A wire network of eight cells at flux 3/10 per square

· 1 · · · ·
2 1 · · 3 ·
2 4 4 4 5 5
· 6 7 · 8 ·

Equal digits mark the unit squares of one cell, and thin wires follow the cells' outlines. With f = 3/10 flux quanta per square, bound the lowest eigenvalue λ of (−i d/ds − a)², where a is the vector potential along a wire and junctions are Kirchhoff. In a superconductor, λ sets the Little–Parks shift of Tc.

Bounds are rounded outwards (lower ones down, upper ones up). Percentages come from the printed bounds.

From the picture's lower left corner, the junctions are at A(1, 3), B(1, 2), C(2, 2), D(4, 2), E(5, 2), F(1, 1), G(2, 1), H(3, 1), I(4, 1), J(5, 1), K(2, 0). A ring of length P whose flux is δ from an integer costs at least (2πδ/P)². Share out each wire's kinetic energy among rings:

cells enclosed | wires | P | flux | level | share | share×level ≥
1 | AB AC BC | 6 | 3/5 | 4π²/225 | 1/3 | 0.0584
2 | AB AF BF | 6 | 3/5 | 4π²/225 | 1/3 | 0.0584
3 | DE DE′ | 4 | 3/10 | 9π²/400 | 1/3 | 0.0740
5 | DE DI EJ IJ | 6 | 3/5 | 4π²/225 | 1/3 | 0.0584
6 | FG FK GK | 4 | 3/10 | 9π²/400 | 1/6 | 0.0370
7 | GH GK HK | 4 | 3/10 | 9π²/400 | 1/6 | 0.0370
8 | IJ IJ′ | 4 | 3/10 | 9π²/400 | 1/3 | 0.0740
1, 4 | AB AC BF CD DI FG GH HI | 12 | 3/2 | π²/144 | 1/6 | 0.0114
2, 4 | AB AF BC CD DI FG GH HI | 12 | 3/2 | π²/144 | 1/6 | 0.0114
4, 5 | BC BF CD DE EJ FG GH HI IJ | 12 | 3/2 | π²/144 | 1/6 | 0.0114
4, 6, 7 | BC BF CD DI FK HI HK | 10 | 3/2 | π²/100 | 1/3 | 0.0328
1, 2, 3, 4, 5, 6, 7 | AC AF CD DE′ EJ FK HI HK IJ | 22 | 18/5 | 4π²/3025 | 1/6 | 0.0021

No wire's shares may exceed 1 in all, and each wire collects share×level from every ring through it. The phase θ is for later.

wire | cells beside it | ℓ | θ = 2πf∫x dy | share used | cost per probability
AB | 1, 2 | 1 | −3π/5 | 1 | 0.0584 + 0.0584 + 0.0114 + 0.0114 = 0.1396
AC | 1 | 4 | −9π/5 | 2/3 | 0.0584 + 0.0114 + 0.0021 = 0.0719
AF | 2 | 4 | 0 | 2/3 | 0.0584 + 0.0114 + 0.0021 = 0.0719
BC | 1, 4 | 1 | 0 | 1 | 0.0584 + 0.0114 + 0.0114 + 0.0328 = 0.1140
BF | 2, 4 | 1 | −3π/5 | 1 | 0.0584 + 0.0114 + 0.0114 + 0.0328 = 0.1140
CD | 4 | 2 | 0 | 1 | 0.0114 + 0.0114 + 0.0114 + 0.0328 + 0.0021 = 0.0691
DE | 3, 5 | 1 | 0 | 5/6 | 0.0740 + 0.0584 + 0.0114 = 0.1438
DE′ | 3 | 3 | −3π/5 | 1/2 | 0.0740 + 0.0021 = 0.0761
DI | 4, 5 | 1 | −12π/5 | 1 | 0.0584 + 0.0114 + 0.0114 + 0.0328 = 0.1140
EJ | 5 | 3 | −18π/5 | 2/3 | 0.0584 + 0.0114 + 0.0021 = 0.0719
FG | 4, 6 | 1 | 0 | 2/3 | 0.0370 + 0.0114 + 0.0114 + 0.0114 = 0.0712
FK | 6 | 2 | −3π/5 | 2/3 | 0.0370 + 0.0328 + 0.0021 = 0.0719
GH | 4, 7 | 1 | 0 | 2/3 | 0.0370 + 0.0114 + 0.0114 + 0.0114 = 0.0712
GK | 6, 7 | 1 | −6π/5 | 1/3 | 0.0370 + 0.0370 = 0.0740
HI | 4 | 1 | 0 | 1 | 0.0114 + 0.0114 + 0.0114 + 0.0328 + 0.0021 = 0.0691
HK | 7 | 2 | −9π/5 | 2/3 | 0.0370 + 0.0328 + 0.0021 = 0.0719
IJ | 5, 8 | 1 | 0 | 1 | 0.0584 + 0.0740 + 0.0114 + 0.0021 = 0.1459
IJ′ | 8 | 3 | 3π/5 | 1/3 | 0.0740

The cheapest wire bounds the whole, so λ ≥ 0.0691, set by CD and HI. From above, London's trial state has constant modulus. If its phase winds (1, 1, 0, 1, 1, 0, 0, 0) times around the cells, its loop currents 2πj obey Kirchhoff's equations, with lengths as resistances and winding − flux as the source:

6j₁ − j₂ − j₄ = 1 − 3/5
−j₁ + 6j₂ − j₄ = 1 − 3/5
4j₃ − j₅ = −3/10
−j₁ − j₂ + 8j₄ − j₅ − j₆ − j₇ = 1 − 9/10
−j₃ − j₄ + 6j₅ − j₈ = 1 − 3/5
−j₄ + 4j₆ − j₇ = −3/10
−j₄ − j₆ + 4j₇ = −3/10
−j₅ + 4j₈ = −3/10

Thus j ≈ (0.0831, 0.0831, −0.0629, 0.0156, 0.0483, −0.0948, −0.0948, −0.0629), and Σj×(right side) ≈ 0.1820. Times 4π², over the total length 33, this gives λ ≤ 0.2178. The windings (1, 0, 0, 1, 1, 0, 0, 0) give the next-lowest value, 0.2311.

Solving on each wire gives an exact count. The levels below k² number Σ⌊kℓ/π⌋ plus the negative pivots of the Hermitian matrix with diagonal Σ cot kℓ and off-diagonals −Σexp(iθ)/sin kℓ.

Here every kℓ is below π, so only the pivots count.

k | pivots, A to K | count
0.4279 | 1.91, 3.54, 1.69, 4.51, 1.60, 3.63, 4.98, 4.09, 3.04, 0.201, 0.037 | 0
0.428 | 1.91, 3.53, 1.69, 4.51, 1.60, 3.63, 4.98, 4.09, 3.04, 0.197, −0.0029 | 1

The count gives 0.183098 ≤ λ ≤ 0.183184. The rings reach 38% of that upper bound, and London's exceeds it by 19%.

The three methods at this and other fields:

flux f | rings' bound, best shares | λ | London's bound | windings
1/12 | 0.0304 | 0.0608 to 0.0609 | 0.0623 | (0, 0, 0, 0, 0, 0, 0, 0)
1/6 | 0.0662 | 0.132 to 0.133 | 0.136 | (0, 0, 0, 1, 0, 0, 0, 0)
1/4 | 0.0503 | 0.179 to 0.180 | 0.208 | (0, 1, 0, 1, 1, 0, 0, 0)
3/10 | 0.0703 | 0.183098 to 0.183184 | 0.218 | (1, 1, 0, 1, 1, 0, 0, 0)
1/3 | 0.0354 | 0.176 to 0.177 | 0.215 | (1, 1, 0, 1, 1, 0, 0, 0)
5/12 | 0.0370 | 0.106 to 0.107 | 0.246 | (1, 1, 0, 1, 1, 0, 1, 0)
1/2 | 0.0332 | 0.0795 to 0.0796 | 0.314 | (1, 1, 0, 2, 1, 0, 1, 1)